Proving Temple's hypothesis for ¹Σ⁺, ³Σ⁺ and ³Π in LiH₅⁶⁺ (line, R = 1.5 bohr)

Two electrons move in the continuum around fixed nuclei: H(1), Li, H(2), H(3), H(4) and H(5) lie on a line in that order, with spacing R, where R = 1.5. In atomic units Ĥ = h₁ + h₂ + 1/r₁₂, with h = −∇²/2 − 1/r_H(1) − 3/r_Li − 1/r_H(2) − 1/r_H(3) − 1/r_H(4) − 1/r_H(5). Energies omit the nuclear repulsion, 3·1/1.5 + 2·3/1.5 + 3·1/3 + 3/3 + 2·1/4.5 + 3/4.5 + 1/6 + 3/6 + 1/7.5 ≈ 9.911. The point group is C∞v, of whose rotations about the z axis only multiples of 45° are used to sort the states. In each of the sectors ¹Σ⁺ (totally symmetric), ³Σ⁺ and ³Π (transforming like x), the levels are E₀ ≤ E₁ ≤ …, with each multiplet counted once. How much repulsion must a bound on E₁ keep for Temple's inequality to bound E₀?

Bounds are rounded outwards (lower ones and ρ down, upper ones up). Gaps and widths come from the printed numbers, and the gaps are rounded up.

For a normalized ψ of K symmetrized correlated Gaussians, λ = ⟨Ĥ⟩ is an upper bound and r = (Ĥ − λ)ψ is the residual. If λ < ρ ≤ E₁, then (Ĥ − E₀)(Ĥ − ρ) ≥ 0, which gives Temple's E₀ ≥ λ − ‖r‖²/(ρ − λ). Even with half its kinetic energy, h is certified to stay above −14. So with T the electrons' kinetic energy and any s > 0, Ĥ + c ≥ (T + s)/2 for c = 28 + s/2. Dividing the product by Ĥ + c discounts the residual's short wavelengths, and gives the weighted bound E₀ ≥ λ − μ(ρ + c)/(ρ − λ) for a certified μ ≥ 2⟨r|(T + s)⁻¹|r⟩. Both norms are rounded up far enough to cover the rounding of λ.

The states of h below −1.6 are counted by the eigenvalues above 1 of its Birman–Schwinger kernel. Expanding that in 1710 Sturmians, with a bound on the rest, shows that eigenvalue number 20 is at most 0.991, so there are only 19: 9×σ + 4×π + δ. Gaussian orbitals |i⟩ approximate those, and 5×σ + 2×π more, marked °, allow for correlation. Bounds on their residuals prove h ≥ Σ eᵢ|i⟩⟨i| − 1.6(1 − P), where P projects on all 28. These are the main ones used below, with their radius about the centre of charge, their mean inverse distance from each kind of centre (which shows where they sit) and their e:

orbital | √⟨r²⟩ | ⟨1/r_H(1)⟩ | ⟨1/r_Li⟩ | ⟨1/r_H(2)⟩ | ⟨1/r_H(3)⟩ | ⟨1/r_H(4)⟩ | ⟨1/r_H(5)⟩ | e
1σ | 1.77 | 0.66 | 2.99 | 0.68 | 0.34 | 0.22 | 0.17 | −6.564
2σ | 1.32 | 0.39 | 0.71 | 1.30 | 0.72 | 0.36 | 0.23 | −3.729
3σ | 2.59 | 0.80 | 0.63 | 0.49 | 0.68 | 0.50 | 0.27 | −3.175
4σ | 2.70 | 0.65 | 0.65 | 0.52 | 0.59 | 0.61 | 0.33 | −3.003
1π | 2.1 | 0.51 | 0.85 | 0.60 | 0.35 | 0.23 | 0.17 | −2.910
5σ | 3.0 | 0.24 | 0.42 | 0.47 | 0.67 | 0.79 | 0.66 | −2.540
2π | 2.3 | 0.34 | 0.45 | 0.54 | 0.53 | 0.36 | 0.24 | −2.249
7σ | 3.4 | 0.25 | 0.39 | 0.42 | 0.48 | 0.55 | 0.59 | −1.914
3π | 3.2 | 0.35 | 0.38 | 0.41 | 0.41 | 0.41 | 0.30 | −1.869
4π | 3.5 | 0.33 | 0.44 | 0.35 | 0.29 | 0.27 | 0.21 | −1.693
5π° | 2.5 | 0.47 | 0.79 | 0.73 | 0.39 | 0.26 | 0.19 | −1.138
6π° | 2.7 | 0.49 | 1.23 | 0.57 | 0.32 | 0.22 | 0.17 | −0.721

Without repulsion a configuration has its bare energy, the sum of its e. A state with an electron outside P is only known to lie above −6.564 − 1.6 = −8.164, a ceiling on every bound from these orbitals. Bazley's projection restores part of the repulsion: by Cauchy–Schwarz, 1/r₁₂ is at least the operator that is (Q r₁₂ Q)⁻¹ on a set Q of configurations and 0 elsewhere, so that replacement lowers every level. A bound is set either by an eigenvalue of the matrix inside Q or by something left outside. Q starts from the lowest two configurations. Each later step adds the lowest one outside if that holds the bound down, and otherwise the one that gains most at that step. The first few give a certificate: with their bare energies D on a diagonal and a rounded matrix M ≥ Q r₁₂ Q, completing squares in D + M⁻¹ − x leaves as many negative ones as there are eigenvalues below x. That is done with the exact M⁻¹ and shown rounded, without terms under 0.0005, and rounding M and x can leave it a little below the table's row for the same configurations. The conclusions use each table's last row, and not these short certificates. Each table also shows how far below λ the two bounds on E₀ fall with that ρ, rounded up.

¹Σ⁺ has 14·15/2 (σ⊗σ) + 6·7/2 (π⊗π) + 1·2/2 (δ⊗δ) = 127 configurations. With K = 256 (77 s), λ = −11.4092944, ‖r‖² = 0.302, s = 10, c = 33 and μ = 1.12×10⁻⁶.

added to Q | its bare energy | ρ set by | ρ | ρ − λ | Temple gap | weighted gap
nothing |  | 1σ 2σ | −10.293 | 1.1162944 | 0.271 | 0.0000228
(1σ)² | −6.564 − 6.564 = −13.128 | 1σ 2σ | −10.293 | 1.1162944 | 0.271 | 0.0000228
1σ 2σ | −6.564 − 3.729 = −10.293 | Q's matrix | −9.740 | 1.6692944 | 0.181 | 0.0000157
1σ 4σ | −6.564 − 3.003 = −9.567 | 1σ 3σ | −9.739 | 1.6702944 | 0.181 | 0.0000156
1σ 3σ | −6.564 − 3.175 = −9.739 | Q's matrix | −9.734 | 1.6752944 | 0.181 | 0.0000156
1σ 5σ | −6.564 − 2.540 = −9.104 | Q's matrix | −9.731 | 1.6782944 | 0.180 | 0.0000156
1σ 7σ | −6.564 − 1.914 = −8.478 | Q's matrix | −9.727 | 1.6822944 | 0.180 | 0.0000155
all 127 |  | Q's matrix | −9.705 | 1.7042944 | 0.178 | 0.0000154

Dropping the repulsion already gives ρ > λ. For the first three, with x = −9.735:

rows of M | rows of M⁻¹, to four decimals | diagonal of D + M⁻¹ − x
0.733  −0.110  −0.176 | 1.4048  0.1041  0.1038 | −1.9882
−0.110  1.834  −0.350 | 0.1041  0.5666  0.0793 | 0.0086
−0.176  −0.350  2.733 | 0.1038  0.0793  0.3827 | 0.5507

The quadratic form is about −1.988(v₁ − 0.052v₂ − 0.052v₃)² + 0.556(v₃ + 0.152v₂)² + 0.0012v₂². Outside Q nothing is below 1σ 3σ at −9.739, so E₁ ≥ −9.739.

³Σ⁺ has 14·13/2 (σ⊗σ) + 6·5/2 (π⊗π) = 106 configurations. With K = 256 (75 s), λ = −9.73004, ‖r‖² = 0.443, s = 10, c = 33 and μ = 1.89×10⁻⁵.

added to Q | its bare energy | ρ set by | ρ | ρ − λ | Temple gap | weighted gap
nothing |  | 1σ 3σ | −9.739 | −0.00896 | no bound | no bound
1σ 2σ | −6.564 − 3.729 = −10.293 | 1σ 3σ | −9.739 | −0.00896 | no bound | no bound
1σ 3σ | −6.564 − 3.175 = −9.739 | 1σ 4σ | −9.567 | 0.16304 | 2.72 | 0.00272
1σ 4σ | −6.564 − 3.003 = −9.567 | Q's matrix | −9.334 | 0.39604 | 1.12 | 0.00113
1σ 5σ | −6.564 − 2.540 = −9.104 | Q's matrix | −9.321 | 0.40904 | 1.09 | 0.00110
1σ 7σ | −6.564 − 1.914 = −8.478 | Q's matrix | −9.318 | 0.41204 | 1.08 | 0.00109
2σ 4σ | −3.729 − 3.003 = −6.732 | Q's matrix | −9.316 | 0.41404 | 1.07 | 0.00109
all 106 |  | Q's matrix | −9.301 | 0.42904 | 1.04 | 0.00105

In this order it takes two configurations to lift ρ above λ. For the first three, with x = −9.335:

rows of M | rows of M⁻¹, to four decimals | diagonal of D + M⁻¹ − x
1.910  −0.494  0.348 | 0.5558  0.0979  −0.0383 | −0.4022
−0.494  2.455  −0.897 | 0.0979  0.4795  0.1435 | 0.0755
0.348  −0.897  2.759 | −0.0383  0.1435  0.4139 | 0.1819

The quadratic form is about −0.402(v₁ − 0.243v₂ + 0.095v₃)² + 0.186(v₃ + 0.723v₂)² + 0.0022v₂². Outside Q nothing is below 1σ 5σ at −9.104, so E₁ ≥ −9.335, against the table's −9.334.

³Π has 14·6 (σ⊗π) + 6·1 (π⊗δ) = 90 configurations. With K = 128 (38 s), λ = −8.78035, ‖r‖² = 0.733, s = 10, c = 33 and μ = 9.88×10⁻⁵. This ψ also reaches ³Φ, which Bazley's bound puts above −8.164.

added to Q | its bare energy | ρ set by | ρ | ρ − λ | Temple gap | weighted gap
nothing |  | 1σ 2π | −8.813 | −0.03265 | no bound | no bound
1σ 1π | −6.564 − 2.910 = −9.474 | 1σ 2π | −8.813 | −0.03265 | no bound | no bound
1σ 2π | −6.564 − 2.249 = −8.813 | Q's matrix | −8.434 | 0.34635 | 2.12 | 0.00701
1σ 5π° | −6.564 − 1.138 = −7.702 | 1σ 3π | −8.433 | 0.34735 | 2.12 | 0.00699
1σ 3π | −6.564 − 1.869 = −8.433 | Q's matrix | −8.427 | 0.35335 | 2.08 | 0.00688
1σ 4π | −6.564 − 1.693 = −8.257 | Q's matrix | −8.424 | 0.35635 | 2.06 | 0.00682
1σ 6π° | −6.564 − 0.721 = −7.285 | Q's matrix | −8.421 | 0.35935 | 2.04 | 0.00676
all 90 |  | Q's matrix | −8.416 | 0.36435 | 2.02 | 0.00667

In this order it takes two configurations to lift ρ above λ. For the first three, with x = −8.427:

rows of M | rows of M⁻¹, to four decimals | diagonal of D + M⁻¹ − x
1.591  −0.291  −0.050 | 0.6427  0.0720  0.0305 | −0.4043
−0.291  2.772  −0.410 | 0.0720  0.3800  0.0787 | −0.0060
−0.050  −0.410  2.024 | 0.0305  0.0787  0.5108 | 1.2358

The quadratic form is about 1.236(v₃ + 0.025v₁ + 0.064v₂)² − 0.405(v₁ − 0.173v₂)² + 0.0010v₂². Outside Q nothing is below 1σ 3π at −8.433, so E₁ ≥ −8.433.

Below, E₀ is enclosed by λ and the smallest gap. Separate Ritz calculations bound E₁ from above. The width of E₀'s enclosure is given relative to the ionization energy (the ion's ground energy, from a separate trial function, less this level's upper bound: −6.560 + 11.409 = 4.849 for ¹Σ⁺, −6.560 + 9.730 = 3.170 for ³Σ⁺, −6.560 + 8.780 = 2.220 for ³Π).

sector | leading configurations of E₀ → E₁ (uncertified) | E₀ | width | E₁ | E₁ − E₀
¹Σ⁺ | (1σ)² (96%) → 1σ 2σ (81%) | [−11.4093098, −11.4092944] | 0.00032% | [−9.705, −9.681] | [1.704, 1.729]
³Σ⁺ | 1σ 2σ (89%) → 1σ 3σ (52%) | [−9.73109, −9.73004] | 0.033% | [−9.301, −9.287] | [0.429, 0.445]
³Π | 1σ 1π (92%) → 1σ 2π (84%) | [−8.78702, −8.78035] | 0.30% | [−8.416, −8.398] | [0.364, 0.390]

The second Ritz value of ψ's Gaussians, −9.671 in ¹Σ⁺, is above E₁ and would be a false ρ. The lowest triplet is ³Σ⁺, as the same methods give ³Π ≥ −8.78702 and at least −8.164 in every other sector.